Energy bounds for the spin-½ XXZ chain with period-doubling bonds

An infinite chain has spins Sₙ of length ½ (ħ = 1). A bond of type A adds SˣₙSˣₙ₊₁ + SʸₙSʸₙ₊₁ + 2 SᶻₙSᶻₙ₊₁ to H, and one of type B adds −2 (SˣₙSˣₙ₊₁ + SʸₙSʸₙ₊₁) − 4 SᶻₙSᶻₙ₊₁. The letters are those of the infinite word that A → AB, B → AA generates. Bound the ground-state energy per site, e.

Bounds are rounded outwards (lower ones down, upper ones up). Gaps come from the printed bounds.

The word begins ABAAABABABAAABAAABAAABAB. The letter counts transform by [[1, 2], [1, 0]], with leading eigenvalue 2, so A and B have frequencies 2/3 and 1/3. Counting longer words in the substituted ones gives theirs likewise. Share each term equally among the windows of three spins that hold it. H is the sum of the windows' operators, so e is at least the mean of their lowest levels.

bonds | frequency | operator | lowest level
AA | 1/3 | 0.5 (Sˣ₁Sˣ₂ + Sʸ₁Sʸ₂) + Sᶻ₁Sᶻ₂ + 0.5 (Sˣ₂Sˣ₃ + Sʸ₂Sʸ₃) + Sᶻ₂Sᶻ₃ | −(1 + √3)/4 ≈ −0.6830
AB | 1/3 | 0.5 (Sˣ₁Sˣ₂ + Sʸ₁Sʸ₂) + Sᶻ₁Sᶻ₂ − (Sˣ₂Sˣ₃ + Sʸ₂Sʸ₃) − 2 Sᶻ₂Sᶻ₃ | (1 − √57)/8 ≈ −0.8187
BA | 1/3 | −(Sˣ₁Sˣ₂ + Sʸ₁Sʸ₂) − 2 Sᶻ₁Sᶻ₂ + 0.5 (Sˣ₂Sˣ₃ + Sʸ₂Sʸ₃) + Sᶻ₂Sᶻ₃ | (1 − √57)/8 ≈ −0.8187

So e ≥ −0.7735.

On four spins equal shares give −0.7899. Shares may depend on the word, if they still add up along the chain. These optimized and rounded ones do better:

bonds | frequency | operator | lowest level
AAA | 1/6 | 0.5 (Sˣ₁Sˣ₂ + Sʸ₁Sʸ₂) − 0.1 Sᶻ₁Sᶻ₂ + 2.2 Sᶻ₂Sᶻ₃ + 0.5 (Sˣ₃Sˣ₄ + Sʸ₃Sʸ₄) − 0.1 Sᶻ₃Sᶻ₄ | (1 − √221)/20 ≈ −0.6933
AAB | 1/6 | 0.5 (Sˣ₁Sˣ₂ + Sʸ₁Sʸ₂) − 0.1 Sᶻ₁Sᶻ₂ + 0.5 (Sˣ₂Sˣ₃ + Sʸ₂Sʸ₃) + 2.1 Sᶻ₂Sᶻ₃ − (Sˣ₃Sˣ₄ + Sʸ₃Sʸ₄) − 2 Sᶻ₃Sᶻ₄ | −1.1224
ABA | 1/3 | 0 | 0
BAA | 1/6 | −(Sˣ₁Sˣ₂ + Sʸ₁Sʸ₂) − 2 Sᶻ₁Sᶻ₂ + 0.5 (Sˣ₂Sˣ₃ + Sʸ₂Sʸ₃) + 2.1 Sᶻ₂Sᶻ₃ + 0.5 (Sˣ₃Sˣ₄ + Sʸ₃Sʸ₄) − 0.1 Sᶻ₃Sᶻ₄ | −1.1224
BAB | 1/6 | −(Sˣ₁Sˣ₂ + Sʸ₁Sʸ₂) − 2 Sᶻ₁Sᶻ₂ + Sˣ₂Sˣ₃ + Sʸ₂Sʸ₃ + 2 Sᶻ₂Sᶻ₃ − (Sˣ₃Sˣ₄ + Sʸ₃Sʸ₄) − 2 Sᶻ₃Sᶻ₄ | (1 − √57)/4 ≈ −1.6375

So e ≥ −0.7626.

From above, cut the chain into blocks in symmetrized ground states, so that cut bonds average to zero. For example, open blocks have ground energies −1.000 for A, −1.000 for B, −2.186 for AAA, −2.278 for AAB, −2.449 for ABA and −2.576 for BAB. Optimized cuts give e ≤ −0.49999 for blocks of up to 2 spins, −0.612 for 4, −0.638 for 6, −0.672 for 8, −0.673 for 10, −0.684 for 12 and −0.688 for 14. With up to six, the main blocks are BAAAB (33% of the spins), BABAB (17%) and AABAA (17%). After 10 substitutions A and B become blocks of 1024 and 1024 spins that tile the chain with the frequencies of A and B. On them, matrix-product states of bond dimension 16 have energies of at most −742.99 and −742.99, so the mean energy over the mean length gives e ≤ −0.7255.

In the optimized lower bounds below, each window may pass to the next any operator on their common spins, which can beat the shares printed above. A gap is the distance to −0.7255, as a fraction of |e| ≈ 0.7255.

spins | words | equal shares | gap | optimized | gap | time
3 | 3 | −0.7735 | 6.6% | −0.7735 | 6.6% | 0.07 s
4 | 5 | −0.7899 | 8.9% | −0.761 | 4.9% | 0.2 s
5 | 6 | −0.754 | 3.9% | −0.738 | 1.7% | 0.4 s
6 | 8 | −0.760 | 4.8% | −0.737 | 1.6% | 1 s
7 | 10 | −0.746 | 2.8% | −0.7303 | 0.66% | 13 s

Hence −0.7303 ≤ e ≤ −0.7255. The lower bound comes from the optimized windows of seven spins in this table, by a separate certificate that is not printed.